Temple–Kato bounds from the top down for a three-term power-law potential in four dimensions

A particle in four dimensions has H = −∇² + V with V = r² + r + 3/r² (ħ²/2m = 1). E₀ < E₁ < … are its levels among radial states. Starting from a crude lower bound on E₂, enclose E₁ and then E₀.

Bounds are rounded outwards (lower ones down, upper ones up), and energy variances are rounded up. Gaps and percentages come from the rounded numbers as printed.

Here ∇²ψ = ψ″ + 3ψ′/r, with weight r³.

The isotonic potential V₀ = r² + 5/(4r²) has levels eₙ = 4n + 5. Since
  r²(V − V₀ − 9/4) = r³ − 9r²/4 + 7/4 = (r − 3/2)²(r + 3/4) + 1/16 ≥ 0
min–max gives E₂ ≥ 13 + 9/4 = 61/4.

Write η for a state's mean energy and σ² for its variance. For χ = (r − 3/2)φ with φ = r³ e^(−3r), (H − 12)χ = (r³ − r²/2 − 45r/2 + 129/2 − 123/(2r) + 18/r²)φ. Averaging over the normalized φ², ⟨rⁿ⁺¹⟩/⟨rⁿ⟩ = (n + 10)/6, so ⟨1/r⁴⟩ = 3/7, ⟨1/r³⟩ = 3/7, ⟨1/r²⟩ = 1/2, ⟨1/r⟩ = 2/3, ⟨r⟩ = 5/3, ⟨r²⟩ = 55/18, ⟨r³⟩ = 55/9, ⟨r⁴⟩ = 715/54, ⟨r⁵⟩ = 5005/162 and ⟨r⁶⟩ = 25025/324. Then
  ‖χ‖² = ⟨r² − 3r + 9/4⟩ = 55/18 − 5 + 9/4 = 11/36
  (χ, (H − 12)χ) = ⟨r⁴ − 2r³ − 87r²/4 + 393r/4 − 633/4 + 441/(4r) − 27/r²⟩ = 715/54 − 110/9 − 1595/24 + 655/4 − 633/4 + 147/2 − 27/2 = 13/216
  ‖(H − 12)χ‖² = ⟨r⁶ − r⁵ − 179r⁴/4 + 303r³/2 + 1275r²/4 − 2805r + 27639/4 − 17487/(2r) + 24417/(4r²) − 2214/r³ + 324/r⁴⟩ = 25025/324 − 5005/162 − 127985/216 + 5555/6 + 23375/24 − 4675 + 27639/4 − 5829 + 24417/8 − 6642/7 + 972/7 = 107/72
so η₁ = 12 + (13/216)/(11/36) = 805/66 and σ₁² = (107/72)/(11/36) − (13/66)² < 4.83. As (H − E₁)(H − 61/4) ≥ 0, E₁ ≥ 805/66 − 4.83/(61/4 − 805/66) > 10.61.

Now E₁ ≥ 21/2 serves in Temple's inequality for the lowest level. For ψ = φ = r³ e^(−3r), (H + 9)ψ = (r² + r + 27/r − 12/r²)φ. With the same moments,
  (ψ, (H + 9)ψ) = ⟨r² + r + 27/r − 12/r²⟩ = 55/18 + 5/3 + 18 − 6 = 301/18
  ‖(H + 9)ψ‖² = ⟨r⁴ + 2r³ + r² + 54r + 30 − 24/r + 729/r² − 648/r³ + 144/r⁴⟩ = 715/54 + 110/9 + 55/18 + 90 + 30 − 16 + 729/2 − 1944/7 + 432/7 = 15175/54
so η = −9 + 301/18 = 139/18 and σ² = 15175/54 − (301/18)² = 449/324. Thus E₀ ≥ 139/18 − (449/324)/(21/2 − 139/18) = 2167/300 > 7.22.

Since E₀ ≤ 139/18, also (H − 139/18)(H − E₁) ≥ 0, and χ gives Kato's E₁ ≤ 805/66 + 4.83/(805/66 − 139/18) < 13.28.

So 7.22 ≤ E₀ ≤ 7.73, a gap of 18% of the zero-point energy (2.88). Numerically (uncertified) E₀ ≈ 7.607. On the same scale the lower bound misses it by 13%, and the upper by 4.3%. The interval 10.61 ≤ E₁ ≤ 13.28, around the numerical 12.026, is 60% of the numerical spacing.